3 bosons with Coulomb and harmonic forces in 2D

In the 2D continuum (ħ = 1), 3 bosons have H = Σ pᵢ²/2 + Σ (−1/rᵢⱼ + rᵢⱼ²/10), with 3 pairs. Bound the lowest energy E at zero total momentum.

Final and intermediate bounds are rounded outwards (lower ones down, upper ones up), with their coefficients rounded in the safe direction. Gaps come from the printed numbers.

1. Hall and Post's identity. At zero total momentum Σ pᵢ² = Σ (pᵢ − pⱼ)²/3, so H is 2/3 of a sum over pairs of h = −∇² − 3/(2r) + 0.15r².

2. A Coulomb envelope. Positive powers of r are convex in 1/r, so they lie above their tangents, and −∇² − g/r ≥ −g²/(2ℓ + 1)² at angular momentum ℓ.
Touching at r = 0.3, h ≥ −∇² + 0.0405 − 1.5081/r ≥ 0.0405 − 1.5081²/1 ≥ −2.2339.
So E ≥ 2(−2.2339) ≥ −4.468.

3. Local energies. If φu > 0 and Q = r(h − ε)(φu)/φ ≥ 0, then h ≥ ε at that angular momentum, by Barta's inequality. The polynomial u is the series solution of Q = 0, cut off and rounded down.
ε = −2.8, φ = exp(−1.6r − 0.096r²): Q = −ru″ − (1 − 3.2r − 0.384r²)u′ + (0.1 + 0.624r − 0.6144r² + 0.113136r³)u.
Then u = 1 + 0.1r gives Q ≥ 0.954r − 0.514r² + 0.0516r³ + 0.0113r⁴ ≥ r(r − 2.7)²(0.112 + 0.0113r), term by term.
ε = −2.171, φ = exp(−1.7r − 0.096r²): Q = −ru″ − (1 − 3.4r − 0.384r²)u′ + (0.2 − 0.335r − 0.6528r² + 0.113136r³)u.
Then u = 1 + 0.2r + 0.096r² gives Q ≥ 0.001r + 0.029r² + 0.0241r³ − 0.0401r⁴ + 0.0108r⁵ ≥ r²(r − 2.13)²(0.005908 + 0.0108r), term by term.
The first polynomial gives E ≥ 2(−2.8) = −5.6, and the last E ≥ 2(−2.171) = −4.342.

4. A trial state. With all 3 in exp(−r²/2), the relative motion has the oscillator energy 2, half of it kinetic, and Σ⟨1/rᵢⱼ⟩ = 3·√(π/2) ≥ 3.7599 and Σ⟨rᵢⱼ²⟩ = 3·2 = 6.

5. The upper bound. Stretching that state by t gives ⟨H⟩ ≤ 1/t² − 3.7599/t + 0.6t². At t = 0.51, E ≤ −3.371.

Result: −4.342 ≤ E ≤ −3.371. Relative to the trial state's kinetic energy, 1/0.51² ≈ 3.84, the gaps are 28.6% (Coulomb envelope), 58.0% (first polynomial) and 25.3% (last polynomial). The pair's numerical solution, which guided each ε, would give −4.315 (uncertified).

Second case. 3 bosons have H = Σ pᵢ²/2 + Σ (−1/rᵢⱼ + rᵢⱼ²/2), with 3 pairs.

1. Hall and Post's identity. At zero total momentum Σ pᵢ² = Σ (pᵢ − pⱼ)²/3, so H is 2/3 of a sum over pairs of h = −∇² − 3/(2r) + 3r²/4.

2. A Coulomb envelope.
Touching at r = 0.3, h ≥ −∇² + 0.2025 − 1.5405/r ≥ 0.2025 − 1.5405²/1 ≥ −2.1707.
So E ≥ 2(−2.1707) ≥ −4.342.

3. Local energies.
ε = −2.2, φ = exp(−1.6r − 0.21r²): Q = −ru″ − (1 − 3.2r − 0.84r²)u′ + (0.1 + 0.48r − 1.344r² + 0.5736r³)u.
Then u = 1 + 0.1r gives Q ≥ 0.81r − 1.22r² + 0.439r³ + 0.0573r⁴ ≥ r(r − 1.14)²(0.5696 + 0.0573r), term by term.
ε = −1.877, φ = exp(−2r − 0.21r²): Q = −ru″ − (1 − 4r − 0.84r²)u′ + (0.5 − 1.283r − 1.68r² + 0.5736r³)u.
Then u = 1 + 0.5r + 0.2417r² gives Q ≥ 0.0002r + 0.15295r² − 0.17045r³ − 0.11926r⁴ + 0.13863r⁵ ≥ r²(r − 0.99)²(0.155 + 0.13863r), term by term.
The first polynomial gives E ≥ 2(−2.2) = −4.4, and the last E ≥ 2(−1.877) = −3.754.

4. A trial state. As in the last case.

5. The upper bound. Stretching that state by t gives ⟨H⟩ ≤ 1/t² − 3.7599/t + 3t². At t = 0.46, E ≤ −2.812.

Result: −3.754 ≤ E ≤ −2.812. Relative to the trial state's kinetic energy, 1/0.46² ≈ 4.73, the gaps are 32.3% (Coulomb envelope), 33.6% (first polynomial) and 19.9% (last polynomial). The pair's numerical solution would give −3.714 (uncertified).